11 repelling beads joined by 15 springs

Classical beads a to k move in a plane. Each of the springs ab, af, ag, ah, bc, bj, bk, cd, de, ef, ei, ek, fg, fh, ij has the energy r²/2, and each of the 55 pairs of beads adds −ln r, r being their distance. Springs can cross. Enclose the lowest energy E₀.

Bounds are rounded outwards (lower ones down, upper ones up), the best c down, and energies in other dimensions up. Unless stated otherwise, gaps come from the printed bounds, and shares of the gap are rounded so that they add up.

For any w > 0, −ln r ≥ m(w) − wr²/2 with m = (1 + ln w)/2, and equality at w = 1/r². Giving each pair a weight w leaves Σ m(w) plus a quadratic form in the positions, with the matrix Ω = L − L(w), where L is the springs' graph Laplacian and L(w) that of the weights. So Ω ⪰ 0 proves E₀ ≥ Σ m(w).

Equal weights. The degrees are 4, 4, 2, 2, 4, 4, 2, 2, 2, 2, 2, and det(λ − L) = λ(λ − 1)(λ − 2)(λ − 3)(λ³ − 12λ² + 44λ − 47)(λ⁴ − 12λ³ + 46λ² − 61λ + 22). Its lowest nonzero root, 0.573, must cover the eigenvalue 11w of L(w), so w = 0.05209 (rounded down) and E₀ ≥ −53.76.

Paths. There are 15, 24, 16 pairs at graph distances D = 1, 2, 3. Try w = c/D². By Cauchy–Schwarz a pair's r² is at most D times the sum of r² along a shortest path, so it loads each spring there by c/D, shared equally among such paths. The loads, divided by c, are
ab ef: 1 + 6/2 + 7/3 = 6.3333
bc bj de ei: 1 + 4/2 + 4/3 = 4.3333
bk ek: 1 + 4/2 + 1/3 = 3.3333
af cd ij: 1 + 2/2 + 2/3 = 2.6667
ag ah fg fh: 1 + (3/2)/2 + (5/2)/3 = 2.5833
Loads up to 1 keep Ω ⪰ 0, so c ≈ 0.1579. The unrounded c gives m ≈ −0.4229, −1.1161, −1.5215 and E₀ ≥ −57.48. Testing Ω directly allows c = 0.2525, for −44.57.

Free weights. E is convex in the Gram matrix of the beads, so its minimum in 10 dimensions is easy to find, and its unrounded distances give the best w, here rounded down.
pairs | D | r | w | m | r in 2D
ab ef | 1 | 2.982 | 0.112 | −0.5946 | 3.06
af | 1 | 1.031 | 0.94 | 0.4691 | 0.96
ag ah fg fh | 1 | 1.497 | 0.446 | 0.0963 | 1.27–1.73
bc bj de ei | 1 | 2.162 | 0.214 | −0.2709 | 1.95–2.60
bk ek | 1 | 1.492 | 0.449 | 0.0996 | 0.99
cd ij | 1 | 1.423 | 0.493 | 0.1464 | 1.25
ac aj df fi | 2 | 4.610 | 0.047 | −1.0288 | 4.82–5.06
ae bf | 2 | 3.287 | 0.0925 | −0.6903 | 3.33
ak fk | 2 | 3.489 | 0.0821 | −0.7499 | 2.67
bd bi ce ej | 2 | 2.705 | 0.136 | −0.4976 | 1.83–3.41
be | 2 | 1.858 | 0.289 | −0.1207 | 1.81
bg bh eg eh | 2 | 4.300 | 0.054 | −0.9594 | 4.28–4.57
cj di | 2 | 3.238 | 0.0953 | −0.6754 | 3.12
ck dk ik jk | 2 | 2.597 | 0.148 | −0.4553 | 2.42–2.87
gh | 2 | 1.548 | 0.417 | 0.0627 | 1.42
ad ai cf fj | 3 | 4.767 | 0.044 | −1.0618 | 4.87–5.24
cg ch dg dh gi gj hi hj | 3 | 5.810 | 0.0296 | −1.2600 | 5.95–6.45
ci dj | 3 | 3.537 | 0.0799 | −0.7635 | 1.89–4.31
gk hk | 3 | 4.640 | 0.0464 | −1.0352 | 3.94
Ω has the diagonal 1.699, 2.25, 0.684, 0.684, 2.25, 1.699, 0.418, 0.418, 0.684, 0.684, 0.253, and exact elimination finds only the positive pivots 1.70, 1.79, 0.358, 0.126, 0.159, 0.246, 0.0009, 0.0007, 0.008, 0.001. So E₀ ≥ −34.91. Weights of 14 digits (<0.01 s) give −34.87, and with the best of 150 descents in 2D,
−34.87 ≤ E₀ ≤ −33.31.

Relative to the spring energy, which the virial theorem fixes at 27.5, the gap is 74% with equal weights, 88% with paths, 41% with the best c and 5.7% with free weights. The relaxed optimum spans 5 dimensions (numerically), with Σx² = 52.3, 10.5, 4.28, 1.96, 1.20 along its principal axes. The trial has Σx² = 59.8, 14.2. Of the gap, from unrounded values, 5.4% is the quadratic form Ω, and the tangents lose 94.6%, led by the rows of bd (23.5%), ci (20.1%) and bk (16.7%). The best energies found in 1D (−24.83) and in 3D (−34.58) obey the same bound.